O(8) quantum rotors on the trellis lattice

Each site of the infinite trellis lattice (the 3.3.3.4.4 tiling, of ladders joined by zigzag bonds) has a unit vector n with 8 components, whose squared angular momentum L² has levels l(l + 6). A site has 2 leg bonds, 1 rung bond and 2 zigzag bonds.
H = ½ Σ L_i² − 2 Σ_leg n_i·n_j − 4 Σ_rung n_i·n_j − Σ_zigzag n_i·n_j.
Bound the ground-state energy per site, e.

Bounds are rounded outwards (lower ones down, upper ones up). Gaps come from the printed bounds.

Write the coupling as −5n·γn, where the matrix γ has 0.2 on leg bonds, 0.4 on rung bonds and 0.1 on zigzag bonds. Then −1 ≤ γ ≤ 1, and dropping L² gives e ≥ −5. Next give each bond the share |γ_ij| of its ends' kinetic energy. Its ground state is rotation invariant, and there it is |γ_ij| times the pendulum L² − 10 cos θ, with cos θ = n_i·n_j, which is tridiagonal on the zonal harmonics C_l, since cos θ C_l = ((l + 6)C_(l+1) + l C_(l−1))/(2l + 6). Its off-diagonal entries are negative, so putting any positive numbers in place of the C_l bounds it by the least ratio of a row's value to its C_l. Successive ratios C_l/C_(l−1) = 0.165, 0.12, 0.119, 1, 1, … give at least −1.653. The shares add up to ½ per site, so e ≥ −0.827.

Completing a square gives L_i² ≥ div F_i − F_i² for any tangent field F_i. For a matrix B = b(γ), let F_i be the part of (Bn)_i tangent to the sphere, and s = n_i·(Bn)_i. Then L_i² ≥ 7(B_ii − s) + s² − (Bn)_i², and s² − 7s ≥ −49/4. What is left of H is a quadratic form in unit vectors, which its extreme eigenvalue bounds, so
e ≥ (7/2) tr b − 49/8 − ½ max(b² + 10γ),
with the trace taken per site and the maximum over −1 ≤ γ ≤ 1. Closed walks, with steps u = 0.2, v = 0.4 and w = 0.1, give tr γ² = 2u² + v² + 2w² = 0.26, tr γ³ = 6uw² = 0.012, tr γ⁴ = 6u⁴ + 12u²v² + 24u²w² + v⁴ + 8v²w² + 6w⁴ = 0.135 and tr γ⁵ = 60u³w² + 40uv²w² + 40uw⁴ = 0.0184, while tr γ = 0.
b = 3.93 − 1.27γ has tr b = 3.93 and b² + 10γ = 15.4449 + 0.0178γ + 1.6129γ² ≤ 17.076, so e ≥ −0.908.
b = 3.84 − 1.35γ − 0.3γ² has tr b = 3.762 and b² + 10γ = 14.7456 − 0.368γ − 0.4815γ² + 0.81γ³ + 0.09γ⁴ ≤ 14.797, so e ≥ −0.357.
b = 3.79 − 1.33γ − 0.28γ² − 0.09γ³ has tr b = 3.71612 and b² + 10γ = 14.3641 − 0.0814γ − 0.3535γ² + 0.0626γ³ + 0.3178γ⁴ + 0.0504γ⁵ + 0.0081γ⁶ ≤ 14.369, so e ≥ −0.304.
The spherical model's b = √(13.95 − 10γ) has tr b ≥ 3.6646 by Gauss quadrature, so e ≥ −0.274.

From above, independent rotors with |ψ|² = exp(κ cos θ) have ⟨cos θ⟩ = m(κ) = I₄(κ)/I₃(κ) and energy (7/8)κm − 5m². No κ that was tried goes below 0. Let h = 10γn. The Jastrow state |ψ|² = exp(½β Σ n·h) has, by parts, the energy ((7/8)β − ½)⟨n·h⟩. Take β = 0.26. Given the neighbours, n·h has the mean |h|m(β|h|). As m(x)/x falls, |h| ≤ 10, and ⟨h²⟩ ≥ 26 by Griffiths' inequality, ⟨n·h⟩ ≥ 2.6m(2.6) ≥ 0.7822, and e ≤ −0.213. Let |ψ|² be the distribution of the directions of Gaussian vectors, each component with covariance R = (10 + 6.2 − 10γ)^(−1/2). Their correlation ρ ≥ 0.072897, 0.13404 and 0.042414 across bonds gives ⟨n_i·n_j⟩ = (1225π/4096)ρ ₂F₁(½, ½; 5; ρ²) ≥ 0.068509, 0.12605 and 0.039854. The kinetic energy is ⅛ of the Fisher information under rotations, which forgetting the lengths can't raise. So it is at most 7(R_ii (R⁻¹)_ii − 1) ≤ 0.21893, and e ≤ 0.21893 − 2 × 0.068509 − 2 × 0.12605 − 0.039854 ≤ −0.210.

The table collects the lower bounds, by the degree of b. Gaps to −0.213 are relative to the best trial state's |e|, 0.213.
method | e ≥ | gap | seconds
single bonds | −0.827 | 288% | –
degree 1 | −0.908 | 326% | 0.006
degree 2 | −0.357 | 68% | 0.01
degree 3 | −0.304 | 43% | 0.01
degree 5 | −0.276 | 30% | 0.02
degree 8 | −0.274 | 29% | 0.03
square root | −0.274 | 29% | 0.2
So −0.274 ≤ e ≤ −0.213. Second-order perturbation theory gives −(4 + 1/2 × 16 + 1)/56 ≈ −0.232, which isn't excluded. Spin waves give −5 + 7/2 × 3.022 ≈ 5.58, above a trial state.

With the coupling scaled, and the better lower bound's gap relative to the size of the upper bound:
factor | e ≥ (bonds) | e ≥ (square root) | e ≤ | state | gap
1/8 | −0.01395 | −0.00417 | −0.00362 | Jastrow | 15%
1/4 | −0.05551 | −0.01668 | −0.01441 | Jastrow | 16%
1/2 | −0.2183 | −0.0672 | −0.0566 | Jastrow | 19%
2 | −2.811 | −1.165 | −0.880 | Gaussian | 32%
4 | −8.35 | −4.97 | −3.93 | Gaussian | 26%
16 | −52.83 | −43.82 | −41.47 | product | 5.7%